The Hartree–Fock weight in CO₂⁻, from energy moments

CO₂⁻ lies in the yz plane, with z pointing from C along the bisector of its two equal bonds. It has C–O = 1.24 Å and ∠OCO = 134°. Ĥ is the Coulomb Hamiltonian of 17 electrons (6 more are frozen) in 11 orbitals: 3a₁² 2b₂² 4a₁² 3b₂² 5a₁² 1b₁² 4b₂² 1a₂² 6a₁¹ of Hartree–Fock (ROHF) in aug-cc-pVDZ, and the lowest 2 of the 3 virtual combinations closest to the STO-3G space. Its rounded integrals define a finite-basis problem, not the continuum one. Energies are in mEh, with totals counted from E(ROHF) = −187.615 Eh. The spin-averaged Fock levels are 3a₁ −1176 (69% on O), 2b₂ −1088 (73% on O), 4a₁ −495 (84% on O), 3b₂ −404 (85% on O), 5a₁ −366 (71% on O), 1b₁ −358 (65% on O), 4b₂ −219 (100% on O), 1a₂ −211 (100% on O), 6a₁ 128 (69% on C), 2b₁ 537 (65% on C) and 7a₁ 957 (58% on C). Percentages are uncertified weights of orbitals on sets of like atoms and, below, of vectors in excitations i → a of the ROHF determinant (only the largest are listed).

ψ is the lowest of 1391 ²A₁ states (in C₂v), with energy E₀. Bound w = |⟨Φ|ψ⟩|², for the ROHF determinant Φ, from its Lanczos coefficients a_k (diagonal) and b_k, which encode its energy moments, and a sharp floor under the second level. Bounds are rounded outwards. Widths are taken from the printed bounds; other table entries, intermediate steps and diagnostics use unrounded values.

As exceptions, (V/D)², the share of the variance and the share of the slack come from the printed numbers.

The second ²A₁ level (84% 5a₁ → 6a₁), rounded down, is β = 245. A verified Cholesky factorization of Ĥ − β plus a rank-one term proves that only ψ lies below it (this step needs the whole matrix, and is not timed below). So w is Φ's whole weight below 245. These are the heaviest excitations in ψ, each with the norm V and mean energy D of its part of ĤΦ, and the first-order weight (V/D)² (all uncertified):
excitation | coupling V | energy D | (V/D)² | weight in ψ
1a₂² → 2b₁² | 96 | 1001 | 0.0092 | 0.0061
1b₁² → 2b₁² | 100 | 1126 | 0.0079 | 0.0049
1b₁ → 2b₁ | 15 | 473 | 0.0010 | 0.0043
4b₂ 1a₂ → 6a₁ 2b₁ | 64 | 880 | 0.0053 | 0.0042
5a₁ 1b₁ → 6a₁ 2b₁ | 79 | 1041 | 0.0058 | 0.0039

Their V² make up 23% of the variance, b₁² = 356.80². With a₁ = 0, Cantelli's inequality gives w ≥ 245²/(245² + 356.80²) ≈ 0.320. Next, a₂ = 2141.38, so the Ritz values are 1070.69 ∓ √(1070.69² + 356.80²) = −57.89 and 2199.27. As E₀ is below the first, averaging (Ĥ − 2199.27)² in Φ gives w ≤ (356.80² + 2199.27²)/2257.16² ≈ 0.975 (Gauss). For the other side, the pivots of the Lanczos matrix minus β start from d₁ = −245, with d₂ = 2141.38 − 245 + 356.80²/245 = 2416.0. Closing the chain with a* = β + b₂²/d₂ = 245 + 999.86²/2416.0 = 658.8 makes β an eigenvalue, with the levels −127.6, 245 and 2682.8 (Gauss–Radau) and the lowest eigenvector (1, −0.3576, 0.4547). No spectrum with these moments has less weight below β (Chebyshev–Markov–Stieltjes), so w ≥ 1/(1 + 0.3576² + 0.4547²) ≈ 0.749.

Repeating this for 10 steps (7 ms to find a_k and b_k), the lowest levels also enclose E₀ (Lehmann, Ritz). The last column uses the uncertified w = 0.94784:
k | a_k | b_k | d_k | a* | E₀ ≥ | E₀ ≤ | w ≥ | w ≤ | width/(1 − w)
1 | 0 | 357 | −245 | −275 | −519.7 | 0 | 0.320 | 1 | 13
2 | 2141 | 1000 | 2416 | 659 | −127.6 | −57.8 | 0.749 | 0.975 | 4.3
3 | 3060 | 1558 | 2401 | 1256 | −86.1 | −67.3 | 0.881 | 0.963 | 1.6
4 | 3824 | 1871 | 2569 | 1608 | −76.6 | −70.2 | 0.923 | 0.957 | 0.65
5 | 3934 | 1891 | 2326 | 1782 | −73.9 | −71.3 | 0.937 | 0.953 | 0.31
6 | 4125 | 2087 | 2343 | 2104 | −73.0 | −71.8 | 0.9430 | 0.9506 | 0.15
7 | 4206 | 1746 | 2102 | 1694 | −72.57 | −72.14 | 0.9456 | 0.9492 | 0.069
8 | 3665 | 1713 | 1970 | 1734 | −72.42 | −72.24 | 0.9468 | 0.9485 | 0.033
9 | 4117 | 1910 | 2384 | 1776 | −72.356 | −72.286 | 0.94741 | 0.94815 | 0.014
10 | 3991 | 1715 | 2215 | 1574 | −72.329 | −72.302 | 0.94769 | 0.94801 | 0.0061

At k = 3, 82% of the slack is in the lower bound, whose spectrum puts 0.093 at 245. The true second level has 0.0013, and the heaviest excited levels have 0.0083 at 485 (59% 1b₁ → 2b₁), 0.0024 at 937 (45% 5a₁ 1b₁ → 6a₁ 2b₁) and 0.0049 at 1134 (38% 1b₁² → 2b₁²), uncertified. Lowering β to 86 or −9 would leave w ≥ 0.719 or 0.290. Knowing E₀ = −72.32 would give Eckart's w ≥ 245/317.32 ≈ 0.772, and Gordon's w ≤ 1/(1 + (72.32/356.80)²) ≈ 0.961, and then [0.918, 0.953] at k = 2, [0.939, 0.951] at k = 3 and [0.9446, 0.9489] at k = 4.

Varying C–O, with new orbitals each time:
C–O | b₁ | a₂ | b₂ | β | w ≥ (Cantelli) | w at k = 2 | w later | heaviest excitation
1.10 Å | 350 | 2534 | 1083 | 334 | 0.476 | [0.846, 0.982] | [0.9642, 0.9674] at k = 6 | 0.57% 1a₂² → 2b₁²
1.24 Å | 357 | 2141 | 1000 | 245 | 0.320 | [0.749, 0.975] | [0.9456, 0.9492] at k = 7 | 0.61% 1a₂² → 2b₁²
1.50 Å | 346 | 1603 | 899 | 97 | 0.072 | [0.426, 0.960] | [0.8900, 0.8937] at k = 10 | 1.5% 1b₁ → 2b₁
1.70 Å | 306 | 1314 | 814 | 23 | 0.005 | [0.177, 0.954] | [0.8184, 0.8215] at k = 14 | 3.2% 1b₁ → 2b₁
2.00 Å | 231 | 1149 | 708 | 0 | none | [0.077, 0.964] | [0.7577, 0.7613] at k = 18 | 3.4% 1b₁ → 2b₁

So w falls at each step from 1.10 Å to 2.00 Å.